Weighted cluster bounds for the Hubbard model on the rectangular lattice at n = 1

Spin-½ electrons move on an infinite two-dimensional lattice. The bond vectors, in the lattice basis, are of two types:
  α (chains): (1,0), with t = 1
  β (between chains): (0,1), with t = 0.7
Each site has four bonds.

  H = −Σ_bonds t T_ij + Σ_sites (U/2) q_i²,

with T_ij = Σ_σ (c†_iσ c_jσ + h.c.) and q_i = n_i − 1. Here U = 8. There is n = 1 electron per site, and e is the ground-state energy per site. How well do clusters of 2 to 8 sites, and stars, bound e from below?

Bounds are rounded outwards (lower ones down, upper ones up), and levels are rounded down unless marked “about”. Unless stated otherwise, gaps and percentages come from the printed numbers.

Single bonds. Sharing each site's terms equally among its bonds writes H as a sum of two-site operators h.
  α, 1 per cell: h = −T_12 + (q_1² + q_2²). Its covalent and even ionic singlets form [[0, −2], [−2, 2]]. With N = 0 to 4 electrons the lowest levels are 2, 0, 1 − √5 ≥ −1.2361, 0 and 2.
  β, 1 per cell: h = −0.7 T_12 + (q_1² + q_2²). Its covalent and even ionic singlets form [[0, −1.4], [−1.4, 2]]. The levels are 2, 0.3, 1 − 0.2√74 ≥ −0.7205, 0.3 and 2.
The minima add, so e ≥ −1.2361 − 0.7205 = −1.9566.

Stars. Give each site its own terms and half of each of its bonds. Its neighbours then enter through a single orbital 2, with hopping ½√(Σt²).
  Σt² = 2 × 1² + 2 × 0.7², so h = −√0.745 T_12 + 4 q_1², with lowest levels 4, 2 − 0.05√1898 ≥ −0.1784, 2 − 0.1√698 ≥ −0.6420, 2 − 0.05√1898 ≥ −0.1784 and 4 for N = 0 to 4.
So e ≥ −0.6420.

Upper bounds come from trial states. Uncorrelated sites, filled at random so as to minimize just the on-site terms, have energy 0. A Hartree–Fock state in a doubled cell (local spins up to 0.46, hardly any net spin) gives e ≤ −0.3541. Separate strips holding 7/8 of the bonds, in matrix-product states of bond dimension 120, give e ≤ −0.3775. A gap is the distance from a lower bound to −0.3775, relative to the energy 0.3775 gained over the uncorrelated sites.

Anderson's clusters. Averaging a ground state over the lattice's symmetries keeps its energy and gives equivalent terms equal means. So if a cluster operator h has the same total coefficient, for each type of term, as one cell of H, then e = ⟨h⟩, which is at least the lowest level λ of h over all sectors of particle number and Sᶻ. Particle–hole symmetry makes a chemical potential unnecessary. A cluster's means refer to the lowest state of h, or to a mixture if there are several. The table gives the lower bound on e when each total is shared equally, and when the shares are optimized. Sites are named by position, so 10 is the site at (1,0).
row | sites | shape | bonds | largest sector | equal weights | optimized | gap | seconds
(a) | 00 01 10 | path | 1α 1β | 9 | −1.2895 | −1.1141 | 195% | <0.1
(b) | 00 01 10 11 | 4-ring | 2α 2β | 36 | −0.8958 | −0.8958 | 137% | <0.1
(c) | 01 10 11 21 | star | 2α 1β | 36 | −1.0379 | −0.7914 | 110% | <0.1
(d) | 00 01 10 11 20 | 4-ring, one dangling site | 3α 2β | 100 | −0.7987 | −0.6893 | 83% | 0.2
(e) | 01 10 11 12 21 | star | 2α 2β | 100 | −0.9147 | −0.6176 | 64% | 0.1
(f) | 00 01 10 11 20 21 | two 4-rings | 4α 3β | 400 | −0.7122 | −0.6345 | 68% | 0.2
(g) | 01 02 10 11 12 21 | 4-ring, two dangling sites | 3α 3β | 400 | −0.8156 | −0.5988 | 59% | 0.5
(h) | 00 01 10 11 20 21 30 | two 4-rings, one dangling site | 5α 3β | 1225 | −0.7049 | −0.6043 | 60% | 1
(i) | 00 01 02 10 11 12 21 | two 4-rings, one dangling site | 4α 4β | 1225 | −0.7596 | −0.5808 | 54% | 1
(j) | 00 01 10 11 20 21 30 31 | three 4-rings | 6α 4β | 4900 | −0.6541 | −0.5789 | 53% | 4
(k) | 01 10 11 12 20 21 22 31 | two 4-rings, two dangling sites | 5α 4β | 4900 | −0.7482 | −0.5385 | 43% | 4
With equal weights (e), (g), (i) and (k) each lose to some smaller cluster. Optimized, (e) with 5 sites beats every equal-weight row. At equal size, optimized (c) beats (b), (e) beats (d), (g) beats (f) and (k) beats (j) despite having fewer bonds.

Number the sites as listed, from 1. Row (a) has bonds α 13, β 12. Its optimized weights round to
  h = −T_13 − 0.7 T_12 + 3.24 q_1² − 0.08 q_2² + 0.84 q_3².
With 0, 1, 2, … electrons the lowest levels are about 4.00, 0.28, −1.115, −1.114, −1.115, 0.28, 4.00. The proved minimum gives e ≥ −1.1152. A separate certificate, not shown, has less rounded coefficients, and its own minimum over all particle numbers gives −1.1141.

Row (e) has bonds α 13 35, β 23 34. Its optimized weights round to
  h = −(T_13 + T_35)/2 − 0.7(T_23 + T_34)/2 + 0.51(q_1² + q_5²)/2 + 3.49 q_3².
The levels are about 4.00, 0.30, −0.38, −0.576, −0.618, −0.618, −0.618, −0.576, −0.38, 0.30, 4.00. The proved minimum gives e ≥ −0.6176.

Row (g) has bonds α 14 25 46, β 12 34 45. Its optimized weights round to
  h = −0.51 T_14 − 0.06 T_25 − 0.43 T_46 − 0.08 T_12 − 0.27 T_34 − 0.35 T_45 + 0.45 q_1² + 0.12 q_2² − 0.02 q_3² + 3.09 q_4² + 0.15 q_5² + 0.21 q_6².
The levels are about 4.00, 0.70, −0.08, −0.32, −0.48, −0.601, −0.599, −0.601, −0.48, −0.32, −0.08, 0.70, 4.00. The proved minimum gives e ≥ −0.6013. A separate certificate with less rounded coefficients gives −0.5988.

Row (k) has bonds α 13 25 36 47 68, β 23 34 56 67. In its certificate, h is the sum over rows of the coefficient times the average of the operators.
operators | equal share | mean at equal shares (uncertified) | optimized coefficient, rounded
T_ij on α bonds, total −1:
  T_13, T_68 | 2/5 | 1.11 | −0.42
  T_25, T_47 | 2/5 | 1.12 | −0.07
  T_36 | 1/5 | 0.45 | −0.51
q_i², total 4:
  q_1², q_8² | 1/4 | 0.11 | 0.18
  q_2², q_4², q_5², q_7² | 1/2 | 0.14 | 0.35
  q_3², q_6² | 1/4 | 0.18 | 3.47
The terms that leave no choice add −0.7(T_23 + T_34 + T_56 + T_67)/4.
The levels are about 4.00, 1.71, 0.12, −0.05, −0.22, −0.33, −0.41, −0.48, −0.539, −0.48, −0.41, −0.33, −0.22, −0.05, 0.12, 1.71, 4.00. The proved minimum gives e ≥ −0.5386. A separate certificate with less rounded coefficients gives −0.5385. Equal weights let ⟨T_25⟩ exceed ⟨T_36⟩ by 0.67, and the optimum brings both to about 0.73.

Reweighting (k) gains 0.2097, or 57% of its gap at equal weights. By the unrounded bounds of separate runs, reweighting only q_i² gives 19% of that gain and only T_ij gives 17%.

The gap 0.1610 of (k) splits among the terms of H by the difference of their uncertified means:
term | coefficient per site | mean in the bound | in the best trial state | part of the gap
T_ij on α bonds | −1 | 0.7265 | 0.5373 | 0.189
T_ij on β bonds | −0.7 | 0.4789 | 0.2223 | 0.180
q_i² | 4 | 0.1308 | 0.0788 | −0.208

Result: −0.5385 ≤ e ≤ −0.3775, a gap of 43%. The lower bound comes from the separate certificate for row (k). The best mean-field energy found, −0.3541, is too high by 0.0234 to 0.1844.